The critical coupling of a confined well on the line

(a) A particle on the line is kept in |x| < 1, with ∂ψ/∂n = −2ψ at |x| = 1. It has H = p² − λv, with ħ = 1 and v = |x|. Enclose the coupling λ₁ above which it has a negative level.
(b) As in (a), with v = x².
(c) As in (a), with v = x⁴.

Bounds are rounded outwards (lower ones down, upper ones up), and β is rounded up. Gaps and percentages come from the rounded numbers as printed.

(a) The lowest state f is even, so work on 0 < x < 1. The wall sets f′(1) = −2f(1). Let G invert f ↦ −f″; here Gxⁿ = ((n + 4)/2 − xⁿ⁺²)/((n + 1)(n + 2)). Then 1/λ₁ is the top eigenvalue of the positive Birman–Schwinger operator K = Gv. The trace of K is (Gv)(0) = 5/12, so λ₁ ≥ 12/5 = 2.4.

For f > 0 and g = Kf, −g″ = vf, so Barta's inequality and the Rayleigh quotient of g give inf f/g ≤ λ₁ ≤ ∫vfg/∫vg². Integrals use ∫xⁿ = 1/(n + 1) with the weight.

With f = 1, vf = x and g = (1/12)h, where h = 5 − 2x³.
  (5 − 2x³)(f/g − 12/5) = 24x³/5 ≥ 0
  ∫vfh = 5/2 − 2/5 = 21/10
  ∫vh² = 25/2 − 4 + 1/2 = 9
So λ₁ ≥ 12/5 = 2.4 and λ₁ ≤ 12·(21/10)/9 = 14/5 = 2.8.

With f = 5 − 2x³, vf = 5x − 2x⁴ and g = (1/60)h, where h = 109 − 50x³ + 4x⁶.
  (109 − 50x³ + 4x⁶)(f/g − 11/4) = 1/4 + 35x³/2 − 11x⁶ = x³(1 − x)(11 + 11x + 11x²) + 13x³/2 + 1/4 ≥ 0
  ∫vfh = 545/2 − 468/5 + 15 − 8/11 = 21249/110
  ∫vh² = 11881/2 − 2180 + 843/2 − 400/11 + 8/7 = 319302/77
So λ₁ ≥ 11/4 = 2.75 and λ₁ ≤ 60·(21249/110)/(319302/77) = 5509/1971 < 2.795028.

By the trace, K's other eigenvalues are at most 5/12 − 1971/5509 ≤ 0.059 = β. This f has ∫vf² = 25/2 − 4 + 1/2 = 9, and Temple's inequality for K gives λ₁ ≥ (∫vfg − β∫vf²)/(∫vg² − β∫vfg) = (7083/2200 − 0.059·9)/(17739/15400 − 0.059·(7083/2200)) > 2.794949.

So 2.794949 ≤ λ₁ ≤ 2.795028, a gap of 0.0028% of λ₁ itself. Numerically (uncertified) λ₁ ≈ 2.7949891. On the same scale the lower bounds 2.400000, 2.400000, 2.750000 and 2.794949 miss it by 14%, 14%, 1.6% and 0.0014%, and the upper bounds 2.800000 and 2.795028 by 0.18% and 0.0014%.

(b) The trace of K is (Gv)(0) = 1/4, so λ₁ ≥ 4.

With f = 1, vf = x² and g = (1/12)h, where h = 3 − x⁴.
  (3 − x⁴)(f/g − 4) = 4x⁴ ≥ 0
  ∫vfh = 1 − 1/7 = 6/7
  ∫vh² = 3 − 6/7 + 1/11 = 172/77
So λ₁ ≥ 4 and λ₁ ≤ 12·(6/7)/(172/77) = 198/43 < 4.604652.

With f = 3 − x⁴, vf = 3x² − x⁶ and g = (1/56)h, where h = 37 − 14x⁴ + x⁸.
  (37 − 14x⁴ + x⁸)(f/g − 168/37) = 280x⁴/37 − 168x⁸/37 = x⁴(1 − x²)(168/37 + 168x²/37) + 112x⁴/37 ≥ 0
  ∫vfh = 37 − 79/7 + 17/11 − 1/15 = 31408/1155
  ∫vh² = 1369/3 − 148 + 270/11 − 28/15 + 1/19 = 1037888/3135
So λ₁ ≥ 168/37 > 4.540540 and λ₁ ≤ 56·(31408/1155)/(1037888/3135) = 74594/16217 < 4.599742.

By the trace, K's other eigenvalues are at most 1/4 − 16217/74594 ≤ 0.033 = β. This f has ∫vf² = 3 − 6/7 + 1/11 = 172/77, and Temple's inequality for K gives λ₁ ≥ (∫vfg − β∫vf²)/(∫vg² − β∫vfg) = (3926/8085 − 0.033·(172/77))/(16217/153615 − 0.033·(3926/8085)) > 4.599676.

So 4.599676 ≤ λ₁ ≤ 4.599742, a gap of 0.0014% of λ₁ itself. Numerically (uncertified) λ₁ ≈ 4.5997092. On the same scale the lower bounds 4.000000, 4.000000, 4.540540 and 4.599676 miss it by 13%, 13%, 1.3% and 0.00072%, and the upper bounds 4.604652 and 4.599742 by 0.11% and 0.00071%.

(c) The trace of K is (Gv)(0) = 2/15, so λ₁ ≥ 15/2 = 7.5.

With f = 1, vf = x⁴ and g = (1/30)h, where h = 4 − x⁶.
  (2 − x³)(2 + x³)(f/g − 15/2) = 15x⁶/2 ≥ 0
  ∫vfh = 4/5 − 1/11 = 39/55
  ∫vh² = 16/5 − 8/11 + 1/17 = 2367/935
So λ₁ ≥ 15/2 = 7.5 and λ₁ ≤ 30·(39/55)/(2367/935) = 2210/263 < 8.403042.

With f = 4 − x⁶, vf = 4x⁴ − x¹⁰ and g = (1/660)h, where h = 317 − 88x⁶ + 5x¹².
  (317 − 88x⁶ + 5x¹²)(f/g − 333/40) = 39/40 + 363x⁶/5 − 333x¹²/8 = x⁶(1 − x²)(333/8 + 333x²/8 + 333x⁴/8) + 1239x⁶/40 + 39/40 ≥ 0
  ∫vfh = 1268/5 − 669/11 + 108/17 − 5/23 = 4277718/21505
  ∫vh² = 100489/5 − 5072 + 642 − 880/23 + 25/29 = 52127388/3335
So λ₁ ≥ 333/40 = 8.325 and λ₁ ≤ 660·(4277718/21505)/(52127388/3335) < 8.399367.

By the trace, K's other eigenvalues are at most 2/15 − 2735079/22972930 ≤ 0.015 = β. This f has ∫vf² = 16/5 − 8/11 + 1/17 = 2367/935, and Temple's inequality for K gives λ₁ ≥ (∫vfg − β∫vf²)/(∫vg² − β∫vfg) = (712953/2365550 − 0.015·(2367/935))/(1447983/40353500 − 0.015·(712953/2365550)) > 8.399334.

So 8.399334 ≤ λ₁ ≤ 8.399367, a gap of 0.00039% of λ₁ itself. Numerically (uncertified) λ₁ ≈ 8.3993509. On the same scale the lower bounds 7.500000, 7.500000, 8.325000 and 8.399334 miss it by 11%, 11%, 0.89% and 0.00020%, and the upper bounds 8.403042 and 8.399367 by 0.044% and 0.00019%.